Foreseeing from small pieces where a 2-RDM bound needs help: 6 electrons in 6 orbitals of the molecule C=CB=N

The molecule C₂H₄BN (SMILES C=CB=N, with its heavy atoms numbered from the left). Bond lengths in Å: C1–C2 1.33; C2–B 1.52; C2–H7 1.09. We keep 6 electrons in 6 localized RHF/6-31G orbitals, and freeze the other 22. Filled in the mean field: 1 = σ(C2–B), 2 = σ(C2–H7), 3 = π(C1–C2). Empty: 4 = π*(C1–C2), 5 = σ*(C2–H7), 6 = σ*(C2–B).

H = Σ h_pq E_pq + ½ Σ (pq|rs)(E_pq E_rs − δ_qr E_ps), where E_pq = a_p†a_q + b_p†b_q, and a and b annihilate up and down electrons. Our bounds are for this finite model, defined by these rounded integrals, with h_pq = h_qp, (pq|rs) = (qp|rs) = (rs|pq) and all others zero. Repulsion integrals under 10 were replaced by their mean field. All energies are in millihartree.
h11 = −2915, h22 = −2889, h33 = −2309, h44 = −2063, h55 = −2012, h66 = −1893, h12 = −149, h15 = −57, h16 = −351, h25 = −322, h26 = −43, h34 = 419, h56 = −29
(11|11) = 664, (11|22) = 409, (11|33) = 382, (11|44) = 394, (11|55) = 416, (11|66) = 617, (22|22) = 680, (22|33) = 374, (22|44) = 393, (22|55) = 640, (22|66) = 418, (33|33) = 438, (33|44) = 458, (33|55) = 373, (33|66) = 380, (44|44) = 504, (44|55) = 394, (44|66) = 396, (55|55) = 651, (55|66) = 427, (66|66) = 616
(12|12) = 19, (13|13) = 26, (14|14) = 25, (15|15) = 21, (16|16) = 136, (23|23) = 18, (24|24) = 23, (25|25) = 159, (26|26) = 19, (34|34) = 136, (35|35) = 12, (36|36) = 13, (45|45) = 17, (46|46) = 18, (56|56) = 22
(11|12) = 10, (11|16) = 40, (11|25) = 101, (11|26) = 27, (11|34) = −115, (22|12) = 26, (22|15) = 28, (22|16) = 96, (22|34) = −111, (33|16) = 71, (33|25) = 75, (33|34) = −12, (33|56) = −15, (44|16) = 88, (44|25) = 87, (44|56) = −14, (55|12) = 18, (55|15) = 21, (55|16) = 106, (55|34) = −110, (66|16) = 42, (66|25) = 108, (66|26) = 21, (66|34) = −113
(12|15) = 18, (12|16) = 11, (12|26) = 14, (12|34) = −13, (12|56) = 15, (13|14) = −24, (13|24) = −12, (13|36) = 11, (13|46) = −17, (14|23) = −11, (14|24) = 13, (14|36) = −13, (14|45) = 11, (14|46) = 19, (15|26) = 13, (15|34) = −10, (15|56) = 18, (16|25) = 45, (16|34) = −41, (23|24) = −20, (23|35) = 13, (23|45) = −15, (24|35) = −14, (24|45) = 18, (25|34) = −38, (26|56) = 17, (35|45) = −14, (36|46) = −14

We want to raise a lower bound on the energy E of the lowest singlet. In a large molecule, trying every condition would be too slow. Can small pieces of it, as in the method of increments, tell us which to add? The variational 2-RDM (two-electron reduced density matrix) lower bound, or bootstrap, is a semidefinite program. Its unknowns are the one- and two-body moments (expectation values), and it minimizes ⟨H⟩ under conditions that the true state meets. The moments that it finds, the minimizer, need not be those of any state. They can be taken real, and averaged over spin rotations and the changes of orbitals' signs that leave H unchanged. We start with the sum rules ⟨N⟩ = 6, ⟨E_pq N⟩ = 6⟨E_pq⟩ and ⟨S²⟩ = 0, and with ⟨O†O⟩ ≥ 0 for every O that removes two electrons (the P condition), adds two (Q) or moves one (G). At each step we try several further conditions, and keep the cheapest that gains at least two thirds as much as the best.

For orbital 1, say, n1 = E11, m1 = 2 − n1, S1 is its spin, and z1, s1 and d1 project on zero, single and double occupation. A configuration lists the number of electrons in each orbital. The upper bound comes from a truncated configuration-interaction (CI) trial state, here multireference CISD (up to two electrons moved from 222000 or 220200), at −9967.568. Its main configurations, with their weights rounded down, are 222000 94.9%, 220200 3.4%, 202020 0.73%, 022002 0.39%, 211110 0.17%, 121101 0.15%. We build several such states with the help of full CI, which is affordable here, and pick one with a small error. Full CI also guides the search, by showing how much is left to gain. Numbers are computed in floating point unless they are called proved. Proved bounds are rounded outwards. Unproved energies and gains can be off by 1 in their last digit, as we round them so that they add up. Working uses the printed numbers, an expectation value given without working uses the unrounded moments, and a 0 may be a small number rounded.

We group each empty orbital with the filled one with which it has the largest exchange integral (pq|pq), which gives {1,6}, {2,5} and {3,4}. A piece is a few of these groups, with the other orbitals frozen at their mean-field occupations. P, Q and G are exact for two electrons or two holes, so the error starts with pairs of groups. We compare them with the lowest singlet of each such piece that has two to four empty orbitals.
piece | filled orbitals | largest integral that excites both | gap
{1,2,5,6} | σ(C2–B) and σ(C2–H7) | (16|25) = 45 | 0.808
{1,3,4,6} | σ(C2–B) and π(C1–C2) | (16|34) = −41 | 1.249
{2,3,4,5} | σ(C2–H7) and π(C1–C2) | (25|34) = −38 | 1.572
If these errors simply added, the whole bound's would be 3.629.

Step 1. P, Q and G give −9972.461, which leaves a gap of 4.893. We show a few of the moments, rounded, in units of 10⁻⁴. We mostly pick ones that differ a lot from the trial state's, or that a test below depends on.
moment | meaning | trial state | minimizer
d5 | σ*(C2–H7) doubly occupied | 77 | 100
m2n4 | holes in σ(C2–H7) times electrons in π*(C1–C2) | 37 | 112
m3n4 | holes in π(C1–C2) times electrons in π*(C1–C2) | 1421 | 1528
n4n5 | electrons in π*(C1–C2) times electrons in σ*(C2–H7) | 32 | 103
S3·S5 | spin correlation of π(C1–C2) and σ*(C2–H7) | 2 | 6
E52² | a pair from σ(C2–H7) to σ*(C2–H7) | −1732 | −1888
E61² | a pair from σ(C2–B) to σ*(C2–B) | −1265 | −1472
Against the trial state, the minimizer changes the terms of H that move no electrons by +5.99. Among the others, it saves most on moving a pair from σ(C2–B) to σ*(C2–B) (−2.81), then a pair from σ(C2–H7) to σ*(C2–H7) (−2.48), then a pair from π(C1–C2) to π*(C1–C2) (−1.33).
With K = n4 + n5 + n6 electrons excited, ⟨K(K − 1)⟩/⟨K⟩ would be 1 for double excitations alone. It is 1.04 in the trial state and 1.38 in the minimizer, whose excitations come in larger bunches.

To find the numbered tests, we scan thousands of simple inequalities at the minimizer, and pick a few that it breaks, favouring short ones with a large estimated gain.

Erdahl's T2 condition is ⟨O†O + OO†⟩ ≥ 0 for any sum O of products of a creator followed by two annihilators. The three-body terms cancel.
(1) This tests the amplitude for moving two electrons from σ(C2–H7) and π*(C1–C2) to π(C1–C2) and σ*(C2–H7) with the T2 operators u = E54a3, v = E23a3 and w = E53a4, writing (u,v) for ⟨u†v + vu†⟩.
(u,u) = ⟨n4 − ½ m3n4 + ½ m3n5 − ½ n4n5 − 2 S4·S5⟩ = 775 − ½(1528) + ½(83) − ½(103) − 2(−4) = 9
(v,v) = ⟨½ m2 + z3 − ½ m2m3⟩ = ½(206) + 376 − ½(90) = 434
(w,w) = ⟨n4 − ½ m3n4 + ½ m3n5 − ½ n4n5 − 2 S3·S5⟩ = 775 − ½(1528) + ½(83) − ½(103) − 2(6) = −11, which is already impossible
(u,v) = ⟨½ E32E54⟩ = ½(308) = 154
(u,w) = ⟨−½ n4 + ¼ m3n4 − ¼ m3n5 + ¼ n4n5 − S3·S4 + S3·S5 + S4·S5⟩ = −½(775) + ¼(1528) − ¼(83) + ¼(103) − (−10) + 6 + (−4) = 11.5
(v,w) = ⟨−½ E32E54 − ½ E52E34⟩ = −½(308) − ½(−168) = −70
For O = 3u − v − w, (O,O) = 9(9) + 434 + (−11) − 6(154) − 6(11.5) + 2(−70) = −629, which is impossible. The trial state gives 193.

(2) W = S2·S5 − S3·S5 vanishes unless σ*(C2–H7) has an unpaired electron. If only orbital 2 has one too, W ≥ −¾, and if only 3 has, W ≥ −¼. If both have, W is 0 in the quartet and ±½√3 in the doublets. So, rounding down, W ≥ −⅞ s5.
⟨⅞ s5 + S2·S5 − S3·S5⟩ = ⅞(7) + (−7) − 6 ≈ −6.9, which is impossible. The trial state gives 14.8.

T1 is like T2, but for products of three annihilators. Braces limit O to some orbitals. Doublet or quartet limits O to that spin. We can ask that a few orbitals have a positive reduced density matrix, with only the electron numbers and spins that the other orbitals can complete. Its higher moments are new unknowns, shared with any other condition on those orbitals.
A condition's cost is its number of Lagrange multipliers: one for an equation or inequality, and r(r + 1)/2 for each spin block with r rows, which makes 2034 for P, Q and G. Its gain is the rise in the bound when we add it and solve again. Its gain in its piece is defined in the same way, for the piece made of its own orbitals, with the conditions kept so far that lie there.
condition | cost | gain in its piece | gain
T1 on {1,2,5,6} | 220 | 0.779 | 1.180
T1 on {2,3,4,5} | 220 | 1.523 | 1.186
quartet T2 on {1,3,4,6} | 300 | 1.206 | 0.938
density matrix of {1,2,5,6} | 860 | 0.808 | 1.831
density matrix of {1,3,4,6} | 860 | 1.249 | 1.103
density matrix of {2,3,4,5} | 860 | 1.572 | 1.337
We keep the density matrix of {1,2,5,6}, and the gap falls to 3.062.

Step 2.
moment | meaning | trial state | minimizer
m2m3 | holes in σ(C2–H7) times holes in π(C1–C2) | 30 | 94
m3n4 | holes in π(C1–C2) times electrons in π*(C1–C2) | 1421 | 1503
m3n5 | holes in π(C1–C2) times electrons in σ*(C2–H7) | 32 | 96
n4n5 | electrons in π*(C1–C2) times electrons in σ*(C2–H7) | 32 | 96
E52² | a pair from σ(C2–H7) to σ*(C2–H7) | −1732 | −1834
⟨K(K − 1)⟩/⟨K⟩ is 1.29, against 1.04 in the trial state.

The negative eigenvalues of the whole T1 matrix, over spin orbitals, add up to −447 in those units, with most weight on products of the orbitals 234 (11%), 345 (10%), 245 (8%) and 235 (8%). Those of T2 add up to −2347, led by 4†34 (6%), 3†34 (5%), 2†34 (3%) and 5†34 (3%).

(3) This tests the amplitude for moving two electrons from σ(C2–H7) and π*(C1–C2) to π(C1–C2) and σ*(C2–H7) with the T2 operators u = E23a4, v = E54a4 and w = E32a4.
(u,u) = ⟨m3 − ½ m2m3 + ½ m2n4 − ½ m3n4 − 2 S2·S3⟩ = 757 − ½(94) + ½(94) − ½(1503) − 2(−5) = 15.5
(v,v) = ⟨½ n5 + d4 − ½ n4n5⟩ = ½(205) + 373 − ½(96) = 427.5
(w,w) = ⟨m2 − ½ m2m3 − ½ m2n4 + ½ m3n4 − 2 S2·S3⟩ = 203 − ½(94) − ½(94) + ½(1503) − 2(−5) = 870.5
(u,v) = ⟨½ E32E54⟩ = ½(302) = 151
(u,w) = ⟨E32²⟩ = 54
(v,w) = ⟨½ E23E54⟩ = ½(6) = 3
For O = 10u − 3v − w, (O,O) = 100(15.5) + 9(427.5) + 870.5 − 60(151) − 20(54) + 6(3) = −3854, which is impossible. The trial state gives 1457.

T2′ extends T2 by letting each of its two squares add its own single annihilators, on any of the same orbitals, to O.
condition | cost | gain in its piece | gain
T1 on {1,2,5,6} | 220 | 0.000 | 0.000
T1 on {1,3,4,6} | 220 | 1.206 | 0.794
T1 on {2,3,4,5} | 220 | 1.523 | 0.967
quartet T2 on {1,2,5,6} | 300 | 0.000 | 0.000
quartet T2 on {2,3,4,5} | 300 | 1.523 | 0.920
density matrix of {2,3,4,5} | 860 | 1.572 | 1.128
T2′ on {1,3,4,6} | 2928 | 1.249 | 0.832
The last addition has cut the gain of T1 on {1,2,5,6} from 1.180 to 0.000. We keep T1 on {2,3,4,5}, and the gap falls to 2.095.

Step 3.
moment | meaning | trial state | minimizer
m1m3 | holes in σ(C2–B) times holes in π(C1–C2) | 25 | 73
m3n4 | holes in π(C1–C2) times electrons in π*(C1–C2) | 1421 | 1474
n4n6 | electrons in π*(C1–C2) times electrons in σ*(C2–B) | 23 | 73
E61² | a pair from σ(C2–B) to σ*(C2–B) | −1265 | −1364
E31E64 | electrons from σ(C2–B) to π(C1–C2) and from π*(C1–C2) to σ*(C2–B) | 194 | 254

(4) This tests the amplitude for moving a pair from π(C1–C2) to π*(C1–C2) with the T2 operators u = E13a4, v = E64a4 and w = E63a3.
(u,u) = ⟨m3 − ½ m1m3 + ½ m1n4 − ½ m3n4 − 2 S1·S3⟩ = 747 − ½(73) + ½(81) − ½(1474) − 2(−7) = 28
(v,v) = ⟨½ n6 + d4 − ½ n4n6⟩ = ½(125) + 366 − ½(73) = 392
(w,w) = ⟨1 − m3 − ½ n6 + z3 + ½ m3n6⟩ = 10000 − 747 − ½(125) + 361 + ½(71) = 9587
(u,v) = ⟨½ E31E64⟩ = ½(254) = 127
(u,w) = ⟨−½ E41E63 − ½ E61E43⟩ = −½(265) − ½(668) = −466.5
(v,w) = ⟨½ E43²⟩ = ½(−3700) = −1850
For O = 9u − 7v − w, (O,O) = 81(28) + 49(392) + 9587 − 126(127) − 18(−466.5) + 14(−1850) = −2442, which is impossible. The trial state gives 913.

condition | cost | gain in its piece | gain
quartet T2 on {1,2,5,6} | 300 | 0.000 | 0.000
quartet T2 on {1,3,4,6} | 300 | 1.206 | 0.368
quartet T2 on {2,3,4,5} | 300 | 0.000 | 0.017
density matrix of {2,3,4,5} | 860 | 0.048 | 0.161
T2′ on {1,2,5,6} | 2928 | 0.000 | 0.000
T2′ on {1,3,4,6} | 2928 | 1.249 | 0.582
We keep T2′ on {1,3,4,6}, and the gap falls to 1.513.

In one more step we solve with 5 conditions, but the one that we would keep narrows the gap by only 7%. We stop without it.

At two of the three steps, a condition with the largest gain in its piece also gained most in the whole. These three additions cost 4008. Leaving out each addition in turn would lose 1.368, 0.717 and 0.582. For comparison, P, Q and G would leave 0.953 with all of T1 at a cost of 2695, or 0.348 with all of T2′ at a cost of 30201.

For the conditions that we kept, the Lagrange multipliers write H as a constant plus terms with nonnegative expectation values (a sum-of-squares certificate, too long to print). Rounding them and the trial state, checking in exact arithmetic and rounding the result outwards proves −9969.082 ≤ E ≤ −9967.568.
Evaluating the certificate in the trial state shows where the remaining gap is, rounded so as to add up: 0.079 in P, 0.230 in Q, 0.677 in G, 0.164 in the density matrix of {1,2,5,6}, 0.183 in T1 on {2,3,4,5} and 0.180 in T2′ on {1,3,4,6}. Full CI gives −9967.868, so 0.300 of the gap is the trial state's own error.